Searching for the best lower bound from a fixed number of operators: two O–O σ bonds and one lone pair of trioxidane with its O2–O3 bond stretched to 1.60 Å

Trioxidane (H₂O₃, SMILES OOO, with its heavy atoms numbered from the left), with its O2–O3 bond stretched from 1.39 to 1.60 Å. Bond lengths in Å: O1–O2 1.39. We keep 6 electrons in 5 localized RHF/6-31G orbitals, and freeze the other 20. Filled in the mean field: 1 = σ(O1–O2), 2 = p(O2), 3 = σ(O2–O3). Empty: 4 = σ*(O2–O3), 5 = σ*(O1–O2).

Let a_p and b_p remove an up and a down electron from orbital p, and E_pq = a_p†a_q + b_p†b_q. Then H = Σ h_pq E_pq + ½ Σ (pq|rs) (E_pq E_rs − δ_qr E_ps) is defined by these rounded integrals, with h_pq = h_qp and (pq|rs) = (qp|rs) = (rs|pq). Any others are set to zero. That can drop small repulsion integrals. With that and the rounding, this H is only a model of the active space. Energies are in millihartree.
h11 = −3730, h22 = −3628, h33 = −3336, h44 = −2847, h55 = −2894, h12 = −9, h13 = −179, h14 = −16, h15 = 596, h23 = 5, h24 = 1, h25 = 3, h34 = −678, h35 = 28, h45 = −30
(11|11) = 748, (11|22) = 589, (11|33) = 448, (11|44) = 454, (11|55) = 709, (22|22) = 817, (22|33) = 549, (22|44) = 554, (22|55) = 588, (33|33) = 650, (33|44) = 633, (33|55) = 445, (44|44) = 652, (44|55) = 457, (55|55) = 716
(12|12) = 35, (13|13) = 20, (14|14) = 19, (15|15) = 226, (23|23) = 29, (24|24) = 25, (25|25) = 28, (34|34) = 227, (35|35) = 18, (45|45) = 21
(11|12) = 2, (11|13) = 22, (11|14) = −8, (11|15) = −13, (11|34) = 148, (11|35) = −28, (11|45) = 3, (22|12) = 3, (22|13) = 26, (22|15) = −191, (22|23) = −2, (22|25) = −2, (22|34) = 203, (22|45) = 26, (33|13) = 24, (33|14) = 25, (33|15) = −123, (33|34) = 15, (33|35) = 3, (33|45) = 2, (44|13) = 15, (44|14) = 19, (44|15) = −124, (44|23) = −2, (44|34) = 4, (44|35) = 7, (44|45) = 8, (55|12) = 3, (55|13) = 13, (55|14) = −12, (55|15) = −3, (55|23) = −2, (55|34) = 151, (55|35) = −21, (55|45) = 9
(12|23) = 11, (12|24) = 6, (12|25) = −29, (13|14) = 16, (13|15) = −20, (13|34) = 20, (13|35) = −15, (13|45) = −15, (14|15) = −9, (14|34) = −8, (14|35) = −13, (14|45) = −16, (15|34) = −72, (15|35) = −9, (15|45) = −16, (23|24) = 25, (23|25) = −6, (24|25) = −2, (34|35) = −8, (34|45) = 15, (35|45) = 16

E₀ is the lowest energy of this finite-basis H for 6 electrons with total spin 0. ⟨H⟩ is linear in the moments γ_pq = ⟨E_pq⟩ and Γ(pq|rs) = ⟨E_pq E_rs⟩ − δ_qr γ_ps, the spin-free one- and two-electron reduced density matrices (RDMs). As H is real, we can take the state to be real, with γ_pq = γ_qp and Γ(pq|rs) = Γ(rs|pq) = Γ(qp|sr). Minimizing ⟨H⟩ over all values of the moments that meet a chosen set of necessary conditions is a semidefinite program, and gives a lower bound (the variational 2-RDM method, or bootstrap).

Our operators are the excitations E_pq, the triplet excitations M_pq = √6 b_p†a_q, the singlet pairs S_pq = b_q a_p + b_p a_q, the triplet pairs T_pq = √6 a_q a_p, the hole pairs S† and T†, and c_p = √2 a_p and c†. The square roots only clear fractions. Averaging a state over all directions of its spin leaves γ and Γ unchanged, so we always do so, for trial states too. Then γ and Γ determine the averages of our operators' products. Normal ordering gives
⟨E_pq†E_rs⟩ = δ_pr γ_qs + Γ(qp|rs)
⟨M_pq†M_rs⟩ = 3δ_pr γ_qs − Γ(qp|rs) − 2Γ(qs|rp)
⟨S_pq†S_rs⟩ = Γ(pr|qs) + Γ(ps|qr)
For holes, add 2δ_pq w_rs + 2δ_rs w_pq − δ_ps w_rq − δ_rq w_ps to each Γ(pq|rs), where w = δ − γ.

The N-representability conditions that we impose are:
- Sum rules, two for the number of electrons and one for the total spin: Σ γ_pp = 6, Σ_r Γ(pq|rr) = 5γ_pq and Σ_r Γ(pr|rq) = −γ_pq.
- Box bounds: 0 ≤ γ_pp ≤ 2, 0 ≤ Γ(pp|qq) ≤ 4, and any other γ is within ±1 and Γ within ±2.
- ⟨A†A⟩ ≥ 0 for each single operator A above.
- The square O†O has ⟨O†O⟩ ≥ 0 for every real combination O of the operators in a chosen basis, so that their moment matrix ⟨A†B⟩ is positive semidefinite. It has a block for each type of operator, and the constant 1 counts as type E. Complete blocks give the P (S, T), Q (S†, T†) and G (E, M) conditions.

This H is small enough to diagonalize, so we do that first. To make a trial state, we take the main kets of the exact lowest state, and optimize and round their amplitudes. This trial state, which we don't normalize, gives an upper bound. In its kets, pq creates the singlet pair a_p†b_q† + a_q†b_p†, and pp creates a_p†b_p†.
ψ = 200|11 22 33⟩ − 41|11 22 44⟩ − 26|22 33 55⟩ + 6|22 44 55⟩ − 4|11 33 44⟩ − 4|11 33 55⟩ − 3|13 22 44⟩ − 3|13 22 45⟩ + 3|15 22 34⟩ + 2|11 22 45⟩ − 2|11 22 55⟩ − 2|13 22 55⟩ − 2|22 33 44⟩ + |22 33 45⟩
Its energy is U ≈ −13082.757, and its correlation energy, counted from its first ket, is 86. The orbitals hold 1.96, 2.00, 1.92, 0.09 and 0.04 electrons, each rounded separately. By the gap we mean U minus the lower bound, and by a gain or loss a rise or fall of the lower bound. We also solve with complete blocks beforehand, and use that bound and E₀ to judge our progress and decide when to stop.

We start with the operators that come nearest to annihilating ψ, those whose ⟨A†A⟩ in ψ is under 0.2 times its average over all states with this number and spin:
Block E: all but the constant, E11, E22, E33, E41, E42, E43, E51, E52 and E53
Block M: all but M41, M42, M43, M51, M52 and M53
Block S: all but S11, S12, S13, S22, S23 and S33
Block S†: all but S33†, S44†, S45† and S55†
Block T: all but T12, T13 and T23
Block T†: all but T35† and T45†
Block c: c4, c5
Block c†: c1†, c2†, c3†
The bound is then −14579.

We may add 12 operators, and want the smallest gap. We first choose them greedily. At each step we look for single operators or small groups that would rule out the current minimizer, and shortlist them, mainly by cheap estimates that use ψ. We try each candidate by solving again, and keep the one that raises the bound most per operator. Those that we show or work through are picked afterwards: the winner, and a sample that favours large gains and violations. Choices are made before rounding, and ties or very near ties are broken arbitrarily. Gains, losses and computed bounds follow from the rounded gaps, so a very small gain or loss shows as zero. Moments, matrix entries, weights and other diagnostics are each rounded from unrounded values, so they can disagree in the last digits, or show as zero when small. Numbers are computed in floating point unless they are called proved. Proved bounds are rounded outwards, and the windows between them come from the printed numbers, as do percentages. By the minimizer we mean the optimal moments, taken near their analytic centre if they aren't unique.

Step 1. The gap is 1496. We try 38 candidates.
The off-diagonal moments that lower the minimizer's energy most, relative to ψ, are γ34 = 1 (0.00 in ψ; coefficient −1356 in ⟨H⟩, counting every term with this moment), Γ(15|22) = 2 (0.00 in ψ; coefficient −382 in ⟨H⟩), Γ(15|33) = 2 (0.00 in ψ; coefficient −246 in ⟨H⟩) and Γ(15|15) = −2 (−0.26 in ψ; coefficient 226 in ⟨H⟩).
As a check, we then solve for each operator not yet in block E, with these gains: the constant → 12; E11 → 12; E22 → 12; E33 → 12; E41 → 163; E42 → 62; E43 → 723; E51 → 737; E52 → 69; E53 → 163.
And for each not yet in block M: M41 → 319; M42 → 65; M43 → 549; M51 → 563; M52 → 70; M53 → 327.
And for each not yet in block S: S11 → 471; S12 → 6; S13 → 177; S22 → 115; S23 → 10; S33 → 438.
And for each not yet in block S†: S33† → 0; S44† → 124; S45† → 159; S55† → 509.
And for each not yet in block T: T12 → 6; T13 → 8; T23 → 10.
And for each not yet in block T†: T35† → 0; T45† → 8.
And for each not yet in block c: c1 → 2; c2 → 4; c3 → 6.
And for each not yet in block c†: c4† → 6; c5† → 6.
The best of these is also the best of our candidates. We keep E51, which moves an electron from σ(O1–O2) to σ*(O1–O2).

The dual solution is a certificate: it writes ⟨H⟩ as the bound plus nonnegative terms, such as weighted squares. A term's slack is its value in ψ, so the slacks add up to the gap and show where the bound, or ψ, falls short. In a tight certificate, an operator's square can therefore have a large weight only if the operator nearly annihilates ψ. A certificate's split into squares isn't unique, so squares that we quote in different places can come from different splits.

Step 2. The gap is 759. We try 37 candidates, and show 13.
Slack in each block or other part of the certificate, leaving out any that rounds to zero: box bounds 671, single operators 7, E 53, M 17, S 4, S† 6, T† 1.
Terms with most slack, taking at most one from each block: 227(2 + Γ(34|34)) has 365.
(a) The minimizer has Γ(25|25) = −2 (−0.04 in ψ; coefficient 28 in ⟨H⟩), γ22 = 1.90, γ55 = 0.10, Γ(22|22) = 1.81 and Γ(55|55) = 0.02. For O = S22† + 0.6 S55†,
⟨O†O⟩ = [4 − 4γ22 + 2Γ(22|22)] + 0.36[4 − 4γ55 + 2Γ(55|55)] + 2.4Γ(25|25) = 0.02 + 1.31 − 4.80 = −3.47, against 1.3 in ψ.
Adding S55† would constrain Γ(25|25), whose box-bound term has slack 55. It gains 73.
(b) The minimizer has Γ(34|35) = 2 (0.02 in ψ; coefficient −16 in ⟨H⟩) and Γ(14|34) = 2 (0.03 in ψ; coefficient −16 in ⟨H⟩). For A = M14, B = M35 and C = M43,
⟨A†A⟩ = 3γ44 − 2Γ(11|44) − Γ(14|41) = 0.04
⟨A†B⟩ = −2Γ(13|54) − Γ(14|53) = 0.00, ⟨B†B⟩ = 3γ55 − 2Γ(33|55) − Γ(35|53) = 0.02
⟨A†C⟩ = −3Γ(14|34) = −6, ⟨B†C⟩ = −3Γ(34|35) = −6, ⟨C†C⟩ = 3γ33 − 2Γ(33|44) − Γ(34|43) = 5.56
So O = A + B + C has ⟨O†O⟩ = −18, against 5.5 in ψ.
Adding M43 would constrain Γ(34|34), Γ(14|35), Γ(34|35), Γ(14|34) and 2 more, whose box-bound terms have slack 365 + 52 + 32 + 32 + 6 = 487. It gains 469.
(c) The minimizer has Γ(34|35) = 2 (0.02 in ψ; coefficient −16 in ⟨H⟩), Γ(14|34) = 2 (0.03 in ψ; coefficient −16 in ⟨H⟩), γ33 = 1.93, γ44 = 0.15, Γ(14|41) = −0.11, Γ(14|53) = 0.00, Γ(34|43) = −0.08 and Γ(35|53) = −0.07. For O = E14 + E35 − E43,
⟨O†O⟩ = [γ44 + Γ(14|41)] + [γ55 + Γ(35|53)] + [γ33 + Γ(34|43)] + 2Γ(14|53) − 2Γ(14|34) − 2Γ(34|35) = 0.04 + 0.03 + 1.85 + 0.00 − 4.00 − 4.00 = −6.08, against 1.8 in ψ.
Adding E43 would constrain Γ(34|34), Γ(34|35), Γ(14|34) and γ34, whose box-bound terms have slack 365 + 32 + 32 + 4 = 433. It gains 440.
Gains from other candidates: E42 → 49; E52 → 55; M42 → 59; M51 → 53; S11 → 46; S33 → 393; S44† → 120; T12 and T13 → 20; c2 → 1; c4† → 4.
We keep M43, which moves an electron from σ(O2–O3) to σ*(O2–O3) and flips its spin. To see why M34 and M43 go together, note that M34|11 22 44⟩ = −M43|11 22 33⟩. These kets have amplitudes −41 and 200 in ψ, so they cancel in M34 − 0.2 M43. Its square averages to 0.0035 in ψ, against 0.25 for M34 alone. The new certificate has M43 in the square of M34 − 0.35 M43 + 0.23 M44 + 0.21 M33 + …, with weight 108, and its cross terms with M43 supply all of the coefficient 227 of Γ(34|34) in ⟨H⟩.

In tables, O combines the new operators, and perhaps some already in the basis, so that its square has a negative average at the minimizer.

Step 3. The gap is 289.9. We try 28 candidates, and show 9.
Slack by part: box bounds 185, E 68, M 23, S 5, S† 8, T† 1.
Off the diagonal, the energy is lowered most by Γ(15|15) = −0.55 (−0.26 in ψ; coefficient 226 in ⟨H⟩), Γ(15|34) = 0.53 (0.09 in ψ; coefficient −144 in ⟨H⟩) and Γ(25|25) = −2 (−0.04 in ψ; coefficient 28 in ⟨H⟩).
The minimizer has Γ(14|14) = −2 (−0.02 in ψ; coefficient 19 in ⟨H⟩), γ11 = 1.84, γ44 = 0.21 and Γ(14|41) = −0.19. For O = E14 + 0.7 E41,
⟨O†O⟩ = [γ44 + Γ(14|41)] + 0.49[γ11 + Γ(14|41)] + 1.4Γ(14|14) = 0.02 + 0.81 − 2.80 = −1.97, against 0.90 in ψ.
Adding E41 would constrain Γ(14|14), whose box-bound term has slack 38. It gains 41.2.
Other candidates:
add | O | ⟨O†O⟩ | in ψ | gain
E53 | E35 + 0.7 E53 | −1.9 | 0.90 | 37.2
M41 | M14 − 0.7 M41 | −5.9 | 2.7 | 65.4
M42 | M25 + 0.7 M42 | −5.7 | 2.8 | 55.5
M52 | M25 − 0.7 M52 | −5.7 | 2.7 | 58.8
S11 | S44 + 0.7 S11 | −3.9 | 2.0 | 55.3
S22 | S22 + S44 + S55 | −12 | 4.0 | 103.9
S33 | S55 + 0.7 S33 | −4.0 | 1.9 | 46.2
S44† | S22† + 0.7 S44† | −4.0 | 1.8 | 85.4
We keep S22, which takes a singlet pair from p(O2). The new certificate has S22 in the square of S55 + 0.89 S44 + 0.78 S15 + 0.27 S22 + …, with weight 26, and its cross terms with S22 supply all of the coefficient 28 of Γ(25|25) in ⟨H⟩.

Step 4. The gap is 186.0. We try 24 candidates, and show 7.
(a) The minimizer has Γ(14|14) = −2 (−0.02 in ψ; coefficient 19 in ⟨H⟩), γ11 = 1.85, γ44 = 0.27, Γ(11|11) = 1.71 and Γ(44|44) = 0.12. For O = S11† + 0.7 S44†,
⟨O†O⟩ = [4 − 4γ11 + 2Γ(11|11)] + 0.49[4 − 4γ44 + 2Γ(44|44)] + 2.8Γ(14|14) = 0.02 + 1.55 − 5.60 = −4.03, against 1.9 in ψ.
Adding S44† gains 42.8.
(b) The minimizer has Γ(11|44) = 0.46 and Γ(14|41) = −0.23. For O = M14 − 0.7 M41,
⟨O†O⟩ = [3γ44 − 2Γ(11|44) − Γ(14|41)] + 0.49[3γ11 − 2Γ(11|44) − Γ(14|41)] + 4.2Γ(14|14) = 0.12 + 2.38 − 8.40 = −5.90, against 2.7 in ψ.
Adding M41 gains 63.4.
Gains from other candidates: E41 → 39.6; E43 → 35.4; M53 → 45.9; S13 → 4.3; S33 → 51.2.
We keep M41, which moves an electron from σ(O1–O2) to σ*(O2–O3) and flips its spin.

Step 5. The gap is 122.6. We try 26 candidates, and show 6.
Terms with most slack: the square of E15 − 0.4 E34 + 0.36 E51 + 0.18 E55 + … with weight 306 has 37; 18(2 + Γ(35|35)) has 36.
Off the diagonal, the energy is lowered most by Γ(15|34) = 0.46 (0.09 in ψ; coefficient −144 in ⟨H⟩), Γ(15|15) = −0.48 (−0.26 in ψ; coefficient 226 in ⟨H⟩), γ34 = 0.029 (0.000 in ψ; coefficient −1356 in ⟨H⟩) and Γ(35|35) = −2 (−0.02 in ψ; coefficient 18 in ⟨H⟩).
The minimizer has Γ(35|35) = −2 (−0.02 in ψ; coefficient 18 in ⟨H⟩), γ33 = 1.83, γ55 = 0.13 and Γ(35|53) = −0.11. For O = E35 + 0.7 E53,
⟨O†O⟩ = [γ55 + Γ(35|53)] + 0.49[γ33 + Γ(35|53)] + 1.4Γ(35|35) = 0.02 + 0.84 − 2.80 = −1.94, against 0.90 in ψ.
Adding E53 gains 32.5.
Other candidates:
add | O | ⟨O†O⟩ | in ψ | gain
E43 | E15 − E34 − 0.5 E43 + 0.4 E51 | −0.45 | 0.23 | 18.6
M42 | M24 − 0.2 M42 | −0.11 | 0.19 | 2.6
M53 | M35 − 0.7 M53 | −5.6 | 2.7 | 39.6
S33 | S55 + 0.7 S33 | −3.7 | 1.9 | 44.2
S33†, S55† | S33† + 0.7 S55† | −3.6 | 2.0 | 55.5
We keep S33, which takes a singlet pair from σ(O2–O3). Note that S44|11 22 44⟩ = S33|11 22 33⟩. These kets have amplitudes −41 and 200 in ψ, so they cancel in S44 + 0.2 S33. Its square averages to 0.0039 in ψ, against 0.16 for S44 alone. The new certificate has S33 in the square of S44 − 0.64 S34 + 0.4 S55 + 0.28 S33 + …, with weight 40, and its cross terms with S33 supply all of the coefficient 18 of Γ(35|35) in ⟨H⟩.

Steps 6 to 11, showing only what we keep:
step | gap | add | O | ⟨O†O⟩ | in ψ | gain
6 | 78.4 | S55† | S11† + 0.3 S55† | −0.24 | 0.11 | 23.1
7 | 55.3 | E43 | E15 − 0.9 E34 − 0.5 E43 + 0.3 E51 | −0.44 | 0.18 | 27.0
8 | 28.33 | S11 | S55 + 0.7 S15 + 0.2 S11 | −0.13 | 0.024 | 9.58
9 | 18.75 | S33†, S44† | S33† + 0.9 S22† + 0.3 S44† | −0.30 | 0.027 | 6.87
10 | 11.88 | S45† | S13† − 0.7 S22† + 0.4 S33† − 0.2 S45† | −0.080 | 0.054 | 3.22
11 | 8.66 | T35† | T15† − 0.4 T14† + 0.4 T35† | −0.021 | 0.027 | 1.50

With 12 operators added, the bound is −13089.92 and the gap is 7.16.

Later choices can make earlier ones redundant, so we next try swaps. We take out each of the added operators in turn, try up to 20 likely others in its place, and list the best of them. For up to seven rounds we make the best swap, unless it gains very little. After the first round, a table may show only the best swap and a random sample of the others.

Swap 1. The gap is 7.16.
Terms with most slack: the square of S13† − 0.29 S34† + 0.14 S33† − 0.13 S45† + … with weight 79 has 1.2; the square of E34 + 0.57 E45 + 0.46 E13 + 0.4 E15 + … with weight 48 has 1.0.
take out | gap without it | put in | gap then
E43 | 46.2 | T45† | 45.4
E51 | 29.81 | M51 | 29.65
M41 | 7.43 | M51 | 6.53
M43 | 7.72 | T45† | 7.23
S11 | 10.69 | M51 | 9.51
S22 | 8.24 | M51 | 7.28
S33 | 10.45 | M51 | 9.65
S33† | 15.00 | M51 | 12.67
S44† | 15.05 | M51 | 13.01
S45† | 9.94 | M51 | 6.86
S55† | 17.64 | M51 | 12.39
T35† | 8.66 | S13 | 7.62
Without M41, the minimizer has Γ(14|35) = 0.09 (0.00 in ψ; coefficient −26 in ⟨H⟩). For A = M15, B = M34, C = M43 and D = M51,
⟨A†A⟩ = 3γ55 − 2Γ(11|55) − Γ(15|51) = 0.12
⟨A†B⟩ = −2Γ(13|45) − Γ(15|43) = −0.036, ⟨B†B⟩ = 3γ44 − 2Γ(33|44) − Γ(34|43) = 0.27
⟨A†C⟩ = −2Γ(14|35) − Γ(15|34) = −0.32, ⟨B†C⟩ = −3Γ(34|34) = 1.20, ⟨C†C⟩ = 3γ33 − 2Γ(33|44) − Γ(34|43) = 5.70
⟨A†D⟩ = −3Γ(15|15) = 0.82, ⟨B†D⟩ = −2Γ(14|35) − Γ(15|34) = −0.32, ⟨C†D⟩ = −2Γ(13|45) − Γ(15|43) = −0.04, ⟨D†D⟩ = 3γ11 − 2Γ(11|55) − Γ(15|51) = 5.85
So O = A − 0.9B + 0.2C − 0.2D has ⟨O†O⟩ = −0.13, against 0.020 in ψ.
We swap M41 for M51.

Swap 2. The gap is 6.53.
take out | gap without it | put in | gap then
E43 | 47.1 | M53 | 45.3
E51 | 29.71 | S13 | 29.55
M43 | 7.53 | S13 | 7.03
M51 | 7.43 | S13 | 6.90
S11 | 9.80 | S13 | 9.00
S22 | 7.60 | S13 | 6.93
S33 | 9.83 | S13 | 9.28
S33† | 14.36 | M41 | 12.67
S44† | 14.68 | M41 | 13.01
S45† | 7.30 | S13 | 6.52
S55† | 12.47 | S13 | 11.17
T35† | 8.05 | S13 | 6.88
These swaps would gain very little, if anything, so we stop.

A greedy search favours the blocks that it has already opened. So for each block that lacks more than 5 operators at the start, we also try filling it first, and using the others only once it stops gaining. In both stages we undo any last steps that gain little per operator. These are the operators picked, with the gap after each:
Block E first: E51 → 759; E43 → 319; E41 → 227.2; E52 → 175.1; E53 → 134.9; E42 → 99.0; E22 and E33 → 72.3; the constant → 63.1; S55† → 39.0; M43 → 16.34; S44† → 10.45.
Block M first: M51 → 933; M43 → 490; M41 → 295.6; M53 → 233.0; M52 → 176.6; M42 → 128.0; E51 → 69.2; E43 → 46.2; S55† → 24.02; S11 → 18.09; E11 and E33 → 12.61.
Block S first: S11 → 1025; S33 → 621; S13 → 456; S22 → 340; E43 → 93.6; S55† → 54.8; E51 → 30.7; S33† and S44† → 10.33; S45† → 7.93; M43 and M51 → 6.88.
We also try a beam search, with a tighter shortlist. It extends each basis by only its most promising candidates, and keeps the best four such bases of each size, counting those with equal gaps as one. It picks these, with the gap after each: E43 → 773; S55† → 291.0; M41 → 158.3; S44† → 110.2; S33† → 56.2; E51 → 38.1; S45† → 19.81; M43 → 18.22; E11 and E33 → 9.26; M51 → 6.94; the constant → 6.05.

We can also work downwards, by completing blocks and then repeatedly dropping the new operators that the certificate needs least, until few enough are left:
blocks completed | new operators | gap with them all | left after pruning | gap
all | 36 | 3.15 | 1, E11, E33, E41, E43, E51, E53, M43, S11, S22, S44†, S55† | 9.85

The best choice that we kept is the constant, E11, E33, E43, E51, M41, M43, M51, S33†, S44†, S45† and S55†, with a gap of 6.05 against the greedy 7.16. It has 8 operators in common with the greedy choice.

Completing every block, which gives all of P, Q and G, would leave a gap of 3.15. Adding the T1 and T2 conditions as well, ⟨O†O + OO†⟩ ≥ 0 for every cubic O, would leave 0.511.

The sum-of-squares certificate for the conditions that we chose, rounded to rational numbers and verified in exact arithmetic, proves E₀ ≥ −13088.81. These are some of its main squares:
weight | operator | slack
445 | E15 + 0.21 E55 + 0.2 E11 − 0.58 + … | 0.6
263 | E34 − 0.35 E44 − 0.34 E33 + 0.77 + … | 0.6
120 | E11 + 0.94 E55 − 0.57 E44 − 0.88 + … | 1.1
68 | S11† − 0.23 S15† + 0.18 S33† + 0.14 S55† + … | 0.2
65 | S33† − 0.38 S34† + 0.21 S44† + 0.11 S14† + … | 0.4
29 | M34 + 0.76 M44 + 0.31 M55 − 0.21 M43 + … | 0.2
The sum E11 + E55 counts the electrons in σ(O1–O2) and σ*(O1–O2) together, and that number fluctuates much less than its parts: its variance is 0.0031 in ψ, against 0.071 for E55 alone.
The sum E33 + E44 counts the electrons in σ(O2–O3) and σ*(O2–O3) together, and that number fluctuates much less than its parts: its variance is 0.0031 in ψ, against 0.16 for E44 alone.
The sum E11 + E55 counts the electrons in σ(O1–O2) and σ*(O1–O2) together, and that number fluctuates much less than its parts: its variance is 0.0031 in ψ, against 0.069 for E11 alone.

With the trial state, we have proved −13088.81 ≤ E₀ ≤ −13082.75, a window of 6.06, or 7.0% of ψ's correlation energy. Our earlier diagonalization gave E₀ ≈ −13083.23, so the lower bound is off by 5.58 and the upper by 0.48.